Cutting a C₂₄H₁₈ hydrocarbon with four hexagons into fragments: lower bounds in the extended Hubbard model

The molecule is C₂₄H₁₈, with the SMILES C(C1=CC=CC=C1)=C1C=CC(=CC2=CC=CC3=CC=CC=C23)C=C1. Its 24 carbons, numbered in that order, have one π orbital each, and the 27 bonds are 1–2–…–7, 8–9–…–22, 23–24, 1–8, 2–7, 8–24, 11–23, 13–22 and 17–22. The Hamiltonian is H = −t Σ hᵢⱼ + U Σ nᵢ↑nᵢ↓ + V Σ (nᵢ − 1)(nⱼ − 1), where hᵢⱼ = Σσ (c†ᵢσ cⱼσ + h.c.) hops along a bond. Here t = 1, U = 12 and V = 1 on the bonds, so energies are in units of t.

We bound E₀, the lowest energy of this finite lattice model with 24 π electrons, using interacting pieces of at most six atoms.

Bounds are rounded outwards (lower ones down, upper ones up, after a tiny safety margin that can shift even round values). Gaps and percentages come from the printed numbers.

From above, the best determinant found, which breaks spin symmetry with |n↑ − n↓| up to 0.97, gives −4.851 and a matrix-product state of bond dimension 300 gives E₀ ≤ −6.380, with a hopping energy of −12.4. For a lower bound, put xᵢ = nᵢ − 1 and qᵢ = xᵢ²/2. Since Σxᵢ = 0, the on-site terms equal 12Σqᵢ. If H is cut into pieces, E₀ is at least the sum of their lowest eigenvalues, each taken over all electron numbers N and spins S (Anderson's bound).

Start with the bonds. Each term is shared equally among those of the 27 pieces that contain it. Like pieces share a row.

piece | how many | N, S | energy ≥
−h₁₂ + 6q₁ + 4q₂ + x₁x₂ | 14 | 2, 0 | −0.8285
−h₃₄ + 6(q₃ + q₄) + x₃x₄ | 11 | 2, 0 | −0.7016
−h₁₃,₂₂ + 4(q₁₃ + q₂₂) + x₁₃x₂₂ | 2 | 2, 0 | −1.0001

So E₀ ≥ −14×0.8285 − 11×0.7016 − 2×1.0001 = −21.3168. The pieces' ground states disagree: ⟨q₁₃⟩ is 0.073 in {12, 13} but 0.100 in {13, 22} (the symmetry-averaged trial state has 0.027). Moving a little of a term to the piece where it contributes the higher energy raises the sum.

The next table tunes the shares, then adds a free-electron piece that spans the whole graph (its minimum is −Σ|one-electron levels|), and then lets overlapping pieces trade terms Sᵢ·Sⱼ, xᵢxⱼ and longer hops that cancel in the sum. A linking piece is a bond that those rings miss, with its neighbours if that makes at most six.

pieces | how many | atoms in each | equal | tuned | free piece | trades | gap/hopping energy | seconds
bonds | 27 | 2 | −21.32 | −21.12 | −20.23 | −20.23 | 112% | 2.6
stars (an atom and its neighbours) | 24 | 3–4 | −11.23 | −8.00 | −8.00 | −7.89 | 12% | 12
connected triples | 36 | 3 | −12.33 | −9.35 | −9.35 | −9.34 | 24% | 14
hexagons with linking pieces | 8 | 5–6 | −8.86 | −7.37 | −7.37 | −7.26 | 7.1% | 29
connected sets of four | 53 | 4 | −11.51 | −7.57 | −7.57 | −7.28 | 7.3% | 100
bonds with all their neighbours | 27 | 4–6 | −10.35 | −7.21 | −7.21 | −7.02 | 5.2% | 56

For the bonds with all their neighbours, the three steps remove 79%, 0% and 5% of the equal shares' gap.

Here is a whole certificate on the hexagons with linking pieces, with the shares from the column “tuned” rounded. A piece's slack is its mean in the trial state less its bound.

piece | copies | N, S | energy ≥ | slack
−0.8h₁₂ − 0.3h₁₈ − 0.4(h₂₃ + h₂₇) + 6.1q₁ + 12.4q₂ + 0.7(q₃ + q₇) − 0.1q₈ + 0.7x₁x₂ + 0.2x₁x₈ + 1.8(x₂x₃ + x₂x₇) | 1 | 5, 1/2 | −0.489 | 0.081
−0.2h₁₂ − 0.7h₁₈ − 0.4(h₈₉ + h₈,₂₄) + 5.9q₁ − 0.1q₂ + 11.3q₈ + 0.5(q₉ + q₂₄) + 0.3x₁x₂ + 0.8x₁x₈ + 1.5(x₈x₉ + x₈x₂₄) | 1 | 4, 1 or 6, 1 | −0.441 | 0.080
−0.6(h₂₃ + h₂₇) − (h₃₄ + h₄₅ + h₅₆ + h₆₇) − 0.3q₂ + 11.3(q₃ + q₇) + 12(q₄ + q₅ + q₆) − 0.8(x₂x₃ + x₂x₇) + x₃x₄ + x₄x₅ + x₅x₆ + x₆x₇ | 1 | 6, 0 | −1.353 | 0.032
−0.6(h₈₉ + h₈,₂₄ + h₁₀,₁₁ + h₁₁,₂₃) − (h₉,₁₀ + h₂₃,₂₄) + 0.8q₈ + 11.5(q₉ + q₁₀ + q₂₃ + q₂₄) + 0.4q₁₁ − 0.5(x₈x₉ + x₈x₂₄) + x₉x₁₀ + x₂₃x₂₄ − 0.1(x₁₀x₁₁ + x₁₁x₂₃) | 1 | 6, 0 | −1.197 | 0.110
−0.4(h₁₀,₁₁ + h₁₁,₂₃) − 0.8h₁₁,₁₂ − 0.1h₁₂,₁₃ + 0.5(q₁₀ + q₂₃) + 11.7q₁₁ + 5.8q₁₂ + 1.1(x₁₀x₁₁ + x₁₁x₂₃) + x₁₂x₁₃ | 1 | 5, 1/2 | −0.404 | 0.064
−0.2h₁₁,₁₂ − 0.9h₁₂,₁₃ − 0.4h₁₃,₁₄ − 0.8h₁₃,₂₂ − 0.1q₁₁ + 6.2q₁₂ + 12.2q₁₃ + 0.3q₁₄ + 2.1q₂₂ + x₁₁x₁₂ + 1.3x₁₃x₁₄ + 1.2x₁₃x₂₂ | 1 | 4, 1 or 6, 1 | −0.699 | 0.192
−0.6h₁₃,₁₄ − 0.2h₁₃,₂₂ − (h₁₄,₁₅ + h₁₅,₁₆ + h₁₆,₁₇) − 0.4h₁₇,₂₂ − 0.2q₁₃ + 11.7q₁₄ + 12(q₁₅ + q₁₆) + 6q₁₇ + 3.7q₂₂ − 0.3x₁₃x₁₄ − 0.2x₁₃x₂₂ + x₁₄x₁₅ + x₁₅x₁₆ + x₁₆x₁₇ + 1.1x₁₇x₂₂ | 1 | 6, 0 | −1.203 | 0.207
−(h₁₇,₁₈ + h₁₈,₁₉ + h₁₉,₂₀ + h₂₀,₂₁ + h₂₁,₂₂) − 0.6h₁₇,₂₂ + 6q₁₇ + 12(q₁₈ + q₁₉ + q₂₀ + q₂₁) + 6.2q₂₂ + x₁₇x₁₈ + x₁₈x₁₉ + x₁₉x₂₀ + x₂₀x₂₁ + x₂₁x₂₂ − 0.1x₁₇x₂₂ | 1 | 6, 0 | −1.634 | 0.274

So E₀ ≥ −0.489 − 0.441 − 1.353 − 1.197 − 0.404 − 0.699 − 1.203 − 1.634 = −7.420. The slacks add up to 1.040, which is this certificate's gap, and 26% of that lies in the piece on {17, 18, 19, 20, 21, 22}. The best entry in the table of all the cuts gives −7.02 ≤ E₀ ≤ −6.380.